Bottom of the lowest band, from local energies, in a tetragonal lattice with space group P4/mnc

A particle in the infinite continuum has H = −∇² + V, where

V = 4 C₁ − 5 C₂
C₁ = cos x cos z + cos y cos z
C₂ = sin 2x sin y − sin x sin 2y

The coordinates are the phases bᵢ·r of the cell's reciprocal basis, so ∇² = ∂x² + ∂y² + 0.75∂z², with energies in units of ħ²b₁²/2m. Reciprocal vectors G = (h, j, l) have integer entries, and |G|² = h² + j² + 0.75l². Bound the least energy E₀, which is measured from V's mean.

Bounds are rounded outwards (lower ones down, upper ones up). Percentages come from the printed numbers.

Term by term V ≥ −(4×2 + 5×2) = −18, and subdividing the cell proves V ≥ v = −8.44. To improve on E₀ ≥ −8.44, write H = (∇ + ∇S)†·(∇ + ∇S) + ε, with S real and periodic. Here ε = V + ∇²S − |∇S|² is the local energy of exp(−S). The first term is nonnegative and annihilates exp(−S), so min ε ≤ E₀ ≤ max ε (Barta).

Build S from C₁ and C₂. Each symmetrized wave C below has −∇²C = tC, so its coefficient in ∇Cᵢ·∇Cⱼ is that in CᵢCⱼ times (tᵢ + tⱼ − t)/2.

wave | t | size at most
C₁ | 1.75 | 2
C₂ | 5 | 2
C₃ = cos x cos y | 2 | 1
C₄ = cos 2z | 3 | 1
C₅ = cos 2x + cos 2y | 4 | 2
C₆ = cos x cos y cos 2z | 5 | 1
C₇ = cos 2x cos 2z + cos 2y cos 2z | 7 | 2
C₈ = cos 3x cos y + cos x cos 3y | 10 | 2
C₉ = sin 3x sin y cos z − sin x sin 3y cos z | 10.75 | 2
C₁₀ = cos 4x + cos 4y | 16 | 2
C₁₁ = cos 3x cos 3y | 18 | 1
C₁₂ = cos 4x cos 2y + cos 2x cos 4y | 20 | 2

C₁² = 1/2 + C₃ + (1/2) C₄ + (1/4) C₅ + C₆ + (1/4) C₇, so |∇C₁|² = 7/8 + (3/4) C₃ + (1/8) C₄ − (1/16) C₅ − (3/4) C₆ − (7/16) C₇
C₁C₂ = (1/2) C₉, so ∇C₁·∇C₂ = −C₉
C₂² = 1/2 − (1/2) C₃ − (1/4) C₅ + (1/2) C₈ − (1/4) C₁₀ − (1/2) C₁₁ + (1/4) C₁₂, so |∇C₂|² = 5/2 − 2 C₃ − (3/4) C₅ + (3/4) C₁₀ + 2 C₁₁ − (5/4) C₁₂

For S = s₁C₁ + s₂C₂, ε has mean −0.875 s₁² − 2.5 s₂², and its terms include C₁ times 4 − 1.75 s₁ and C₂ times −5 − 5 s₂.

The coefficients 16/7 and −1 would make ∇²S cancel V. Tuned for a term-by-term estimate, S = 0.53 C₁ − 0.33 C₂ gives
ε = −0.5180375 + 3.0725 C₁ − 3.35 C₂ + 0.007125 C₃ − 0.0351125 C₄ + 0.09923125 C₅ + 0.210675 C₆ + 0.12289375 C₇ − 0.3498 C₉ − 0.081675 C₁₀ − 0.2178 C₁₁ + 0.136125 C₁₂.
The waves add up to at most 14.896 in size, so E₀ ≥ −15.42, which is no better than v.

Tuned for the true minimum, S = 0.85 C₁ − 0.53 C₂ gives
ε = −1.3344375 + 2.5125 C₁ − 2.35 C₂ + 0.019925 C₃ − 0.0903125 C₄ + 0.25583125 C₅ + 0.541875 C₆ + 0.31609375 C₇ − 0.901 C₉ − 0.210675 C₁₀ − 0.5618 C₁₁ + 0.351125 C₁₂.
At (0, 0, π), ε ≈ −5.03, and subdivision proves −5.04 ≤ ε ≤ 5.1 everywhere.

Since min ε is concave in S, it can be maximized numerically, and then proved by subdivision. The listed waves join S in order of their terms' sizes in the last ε above. The shortfall is measured from the upper end of −4.0630 ≤ E₀ ≤ −4.0629, which Ritz's method and a Schur complement give in 575 fully symmetric functions (the ground state is positive, so it has that symmetry).

waves in S | rounded coefficients of C₁, C₂ | E₀ ≥ | relative shortfall | time
C₁ and C₂ | 0.85, −0.53 | −5.031 | 24% | 0.2 s
+ C₉, C₁₂ | 0.92, −0.57 | −4.983 | 23% | 0.6 s
+ C₆, C₇, C₁₁ | 1.1, −0.64 | −4.545 | 12% | 0.7 s
+ C₃, C₄, C₅, C₈, C₁₀ | 1.1, −0.64 | −4.277 | 5.3% | 0.8 s
+ 12 more from the previous row's ε | 1.3, −0.69 | −4.154 | 2.2% | 1.3 s

Add one wave to C₁ and C₂ and optimize again, for six of the ten others. C₅ with a rounded coefficient of 0.026 gives E₀ ≥ −4.974 (removing 5.9% of the shortfall), C₆ with −0.058 gives −4.944 (9.0%), C₇ with 0.032 gives −4.971 (6.2%), C₉ with −0.030 gives −5.003 (2.9%) and C₁₁ with −0.0080 gives −4.998 (3.4%). C₁₂ removes little or nothing.

Second-order perturbation theory gives −4²×(1/2)/1.75 − 5²×(1/2)/5 ≈ −7.071, which is provably too low, by about 74% of |E₀|.